Zero-point isotope shift between ²³Na¹¹³In and ²³Na¹¹⁵In

The ¹Σ⁺ state of ²³Na¹¹³In, not rotating, is modelled in cm⁻¹ on the whole line by

H = −0.5508155 d²/dx² + V, V = 9470y² − 300y⁴ − 200y⁵, y = 1 − e⁻ˣ < 1.

Here x = 0.79(r − 3.248) for a bond length r in Å, and the reduced mass 19.10049 u gives the kinetic coefficient K = 0.5508155. V was fitted to CCSD(T)/def2-TZVPP energies from 2.84 to 3.83 Å (rms error 0.4 cm⁻¹ about its unrounded minimum) and made to keep a single well outside that range; the rounded numbers define H.

For ²³Na¹¹⁵In (reduced mass 19.15689 u) V is the same and K = 0.5491939. With E(K) the lowest eigenvalue, bound Δ = E(0.5508155) − E(0.5491939), and the rms spread of r in ²³Na¹¹³In. All claims are about this model, not about experiment.

Bounds, including derived ones and any figure marked "at least", are rounded outwards (lower ones down, upper ones up). Percentages of Δ come from the printed bounds, and ⟨V⟩ is the printed upper bound less the kinetic energy.

Sturm's theorem gives V ≥ 8970y², a Morse curve, so at each K used below

E(K) ≥ √(8970K) − K/4.

This is 70.15 for ²³Na¹¹³In and 70.05 for ²³Na¹¹⁵In. The state exp(−px − be⁻ˣ) has kinetic energy Kp/2. For ²³Na¹¹³In, p = 130.5 and b = 131 give 35.9407114 and ⟨V⟩ ≈ 36.1320158, so E ≤ 72.0727272, with energy variance 0.003742. For ²³Na¹¹⁵In, p = 130.8 and b = 131.3 give 35.9172811 and ⟨V⟩ ≈ 36.0494892, so E ≤ 71.9667703, with energy variance 0.001065. From V ≥ 8970y², the next levels are at least 209.6 and 209.3. Temple's inequality subtracts 0.003742/137.53 and 0.001065/137.33, leaving the lower bounds 72.0726999 and 71.9667625.

Subtracting gives −1.9 ≤ Δ ≤ 2.1 with the Morse bound, which does not even fix the sign. But H is linear in K, so E(K) is concave, and the slope Δ/0.0016216 lies between those of chords reaching a distance h further out on either side, to fictitious masses. Errors in E are then multiplied by 0.0016216/h, while curvature costs more as h grows. With h = 0.3, the Morse formula gives E(0.8508155) ≥ 87.14 and E(0.2491939) ≥ 47.21, so

(87.14 − 72.0727272)/0.3 ≤ Δ/0.0016216 ≤ (71.9667703 − 47.21)/0.3, or 0.081 ≤ Δ ≤ 0.134.

The table repeats this with three grades of bound on E, each also calculated at the fictitious masses. The last multiplies the trial state by a sextic in y (5 ms per mass), which gives [72.0727149, 72.0727150] and [71.9667672, 71.9667673] for the two real ones.

Δ from | Morse | Temple | Temple, 7 functions
subtraction | [−1.9, 2.1] | [0.105929, 0.105965] | [0.1059476, 0.1059478]
h = 0.3 | [0.081, 0.134] | [0.094, 0.127] | [0.094, 0.127]
h = 0.08 | [0.060, 0.147] | [0.1022, 0.1103] | [0.1022, 0.1103]
h = 0.02 | [−0.06, 0.27] | [0.1049, 0.1071] | [0.1049, 0.1071]
h = 0.005 | [−0.6, 0.8] | [0.10562, 0.10628] | [0.10562, 0.10627]
h = 0.001 | [−3.1, 3.3] | [0.10578, 0.10609] | [0.10582, 0.10608]

With the Morse bound, chords at h = 0.3 narrow the width from 3780% of Δ to 50%. With Temple's, subtraction (0.034% of Δ) beats the best chords (0.29%, at h = 0.001). With 7 functions, subtraction (0.00019% of Δ) beats the best chords (0.25%, at h = 0.001). The table's best ends give 0.1059476 ≤ Δ ≤ 0.1059478 cm⁻¹. The harmonic rule √9470·(√0.5508155 − √0.5491939) = 0.1063912 is too high by at least 0.00044; less the Morse term 0.0016216/4 it is 0.1059858, too high by at least 3.7×10⁻⁵.

The slope dE/dK is ⟨−d²/dx²⟩. Chords to K = 0.5508155 ± 0.0006, with 11 functions, put it between 65.269 and 65.305, so Heisenberg's inequality gives Var x ≥ 1/(4·65.305). In the other direction, the sum rule Σₙ(Eₙ − E₀)|x₀ₙ|² = 0.5508155 gives Var x ≤ 0.5508155/(E₁ − E₀). From V ≥ 8970y², E₂ ≥ 348, and Lehmann's method with 10 functions proves E₁ − E₀ ≥ 143.292. Dividing by the scale 0.79 Å⁻¹, the rms spread of r in ²³Na¹¹³In lies in [7.831, 7.849] pm. A grid solution has 7.841 pm, with 0.39% of the sum rule beyond n = 1 (both uncertified). The harmonic value 7.8167 pm is too low by at least 0.014 pm.

Gaps and ratios use the printed bounds unless stated. Intermediate decimals and uncertified values are each rounded from full precision.